Contact forces on a line: energy bounds for ABCD with masses 2 : 2 : 1 : 3

Particles on a continuous line, at zero total momentum, have H = Σpᵢ²/2mᵢ − Σgᵢⱼ δ(xᵢ − xⱼ), with ħ = 1, masses m_A = 2, m_B = 2, m_C = 1 and m_D = 3, and couplings g_AB = 1, g_AC = 1, g_AD = 0, g_BC = 2, g_BD = 0 and g_CD = 1. Bound the bottom E of the spectrum of ABCD, and test its stability.

Bounds given as decimals are rounded outwards (lower ones down, upper ones up), and decimal values of ε down. Percentages come from the printed numbers.

Pairs. If the kinetic energy is shared out as Σaᵢⱼpᵢⱼ², with pᵢⱼ conjugate to xᵢ − xⱼ, each attractive pair contributes at least −g²/4a. With μ the reduced mass, the naive a = 1/(6μ) drops the pairs' overall motion, and Hall and Post's a = (mᵢ + mⱼ)/(2μΣm) does not. Their optimized version also mixes spectators' momenta into each pᵢⱼ (particles are numbered alphabetically). Percentages are gaps to the best upper bound, relative to its size.
The attractive pairs AB, AC, BC and CD get a = (1/6, 1/4, 1/4, 2/9) and E ≥ −3/2 − 1 − 4 − 9/8 = −61/8 (128%), or a = (1/4, 9/32, 9/32, 1/3) and E ≥ −1 − 8/9 − 32/9 − 3/4 = −223/36 (85%). With p₁₂ = (p₁ − p₂)/2 − (11/76)p₃ − (3/38)p₄, p₁₃ = (p₁ − p₃)/2 − (3/92)p₂ − (1/23)p₄, p₂₃ = (p₂ − p₃)/2 + (4/35)p₁ + (1/35)p₄ and p₃₄ = (p₃ − p₄)/2 + (13/68)p₁ + (31/136)p₂, the shares can be a = (0.3090, 0.3541, 0.6021, 0.4202), rounded down, and E ≥ −3.771 (13%).

Orderings. Cut space into the orderings of the particles, and split each contact's g into shares y and y′ for the two orderings that meet there. In one ordering, give the particles numbers u that step up by y from left to right. Completing the squares |∂ᵢΨ + 2mᵢuᵢΨ|², with Σmu shifted to 0, absorbs those shares and leaves the energy ε = −2[Σmu² − (Σmu)²/Σm], so E ≥ min ε. One choice is y = g/2. Another is Barta's, 2mᵢuᵢ = −∂ᵢ ln ψ for ψ = exp(−Σκᵢⱼ|xᵢ − xⱼ|) with κ = μg, and then ε is ψ's local energy. Mirror images are counted together.
Here κ = 1 (AB), 2/3 (AC), 0 (AD), 4/3 (BC), 0 (BD) and 3/4 (CD).
ordering | ε for y = g/2 | 2mu from ψ | its ε
ABCD | −183/16 | −5/3, −1/3, 5/4, 3/4 | −115/72
ABDC | −23/16 | −5/3, −1/3, −3/4, 11/4 | −331/72
ACBD | −7 | −5/3, −17/12, 7/3, 3/4 | −227/72
ACDB | −47/16 | −5/3, −17/12, 3/4, 7/3 | −227/72
ADBC | −7/4 | −5/3, −3/4, −1/3, 11/4 | −331/72
ADCB | −103/16 | −5/3, −3/4, 1/12, 7/3 | −155/72
BACD | −95/16 | −7/3, 1/3, 5/4, 3/4 | −163/72
BADC | −23/16 | −7/3, 1/3, −3/4, 11/4 | −379/72
BCAD | −103/16 | −7/3, −1/12, 5/3, 3/4 | −155/72
BDAC | −7/16 | −7/3, −3/4, 1/3, 11/4 | −379/72
CABD | −2 | −11/4, −1/3, 7/3, 3/4 | −379/72
CBAD | −63/16 | −11/4, 1/3, 5/3, 3/4 | −331/72
Halving is limited by ABCD, where u = (0, 1/2, 3/2, 2) and E ≥ −2[59/4 − (17/2)²/8] = −183/16 (242%). Barta's choice is limited by BADC, and gives E ≥ −379/72 (57%).

Best shares. Maximizing min ε, with y + y′ ≥ g at each contact, is a convex problem, whose solution is rounded here. The last column compares its multipliers with the orderings' probabilities in the best one-term trial state, each rounded so that they add up to 1.
ordering | y | ε | probability
ABCD | 0.36, 0.89, −0.26 | −3.424 | 0.097 / 0.135
ABDC | 0.41, −0.09, 1.26 | −3.458 | 0.094 / 0.073
ACBD | 0.04, 1.11, −0.37 | −3.468 | 0.099 / 0.105
ACDB | −0.05, 0.8, 0.37 | −3.470 | 0.051 / 0.052
ADBC | 0.23, 0.09, 1.23 | −3.459 | 0.074 / 0.070
ADCB | 0.25, 0.2, 0.77 | −3.422 | 0.057 / 0.065
BACD | 0.64, 0.62, −0.19 | −3.418 | 0.083 / 0.104
BADC | 0.59, −0.2, 1.19 | −3.437 | 0.080 / 0.056
BCAD | 0.85, 0.38, −0.25 | −3.494 | 0.090 / 0.100
BDAC | 0.33, 0.2, 1.05 | −3.476 | 0.050 / 0.044
CABD | 0.96, 0.6, −0.33 | −3.445 | 0.106 / 0.088
CBAD | 1.15, 0.4, −0.23 | −3.452 | 0.119 / 0.108
So E ≥ −3.494, and with six decimals in y, E ≥ −3.451 (3.0%, 0.1 s).

Upper bounds. The state exp(−Σ c × gap between neighbours) is continuous if each rate c depends only on the two groups that the gap separates, and an ordering then has weight Π1/c, as does its mirror image.
Barta's ψ has c = 5/3 (A|BCD), 7/3 (B|ACD), 11/4 (C|ABD), 3/4 (D|ABC), 2 (AB|CD), 37/12 (AC|BD) and 29/12 (AD|BC), and the weighted mean of its ε gives E ≤ −3.134. Rates (2, 2.6, 2.4, 1.3, 2.5, 3.2, 2.6) give −3.304, and a sum of six such terms gives −3.349 (11 s).

Result. The same method bounds the fragments, whose energies are the break-up thresholds. For the whole cluster, −3.451 ≤ E ≤ −3.349. The thresholds obey E(ABC) ≥ −2.782, E(BCD) ≥ −1.926, E(BC) + E(AD) ≥ −1.334 and E(CD) + E(AB) ≥ −0.875, and the rest are no lower than the last, so ABCD is stable by at least 0.56.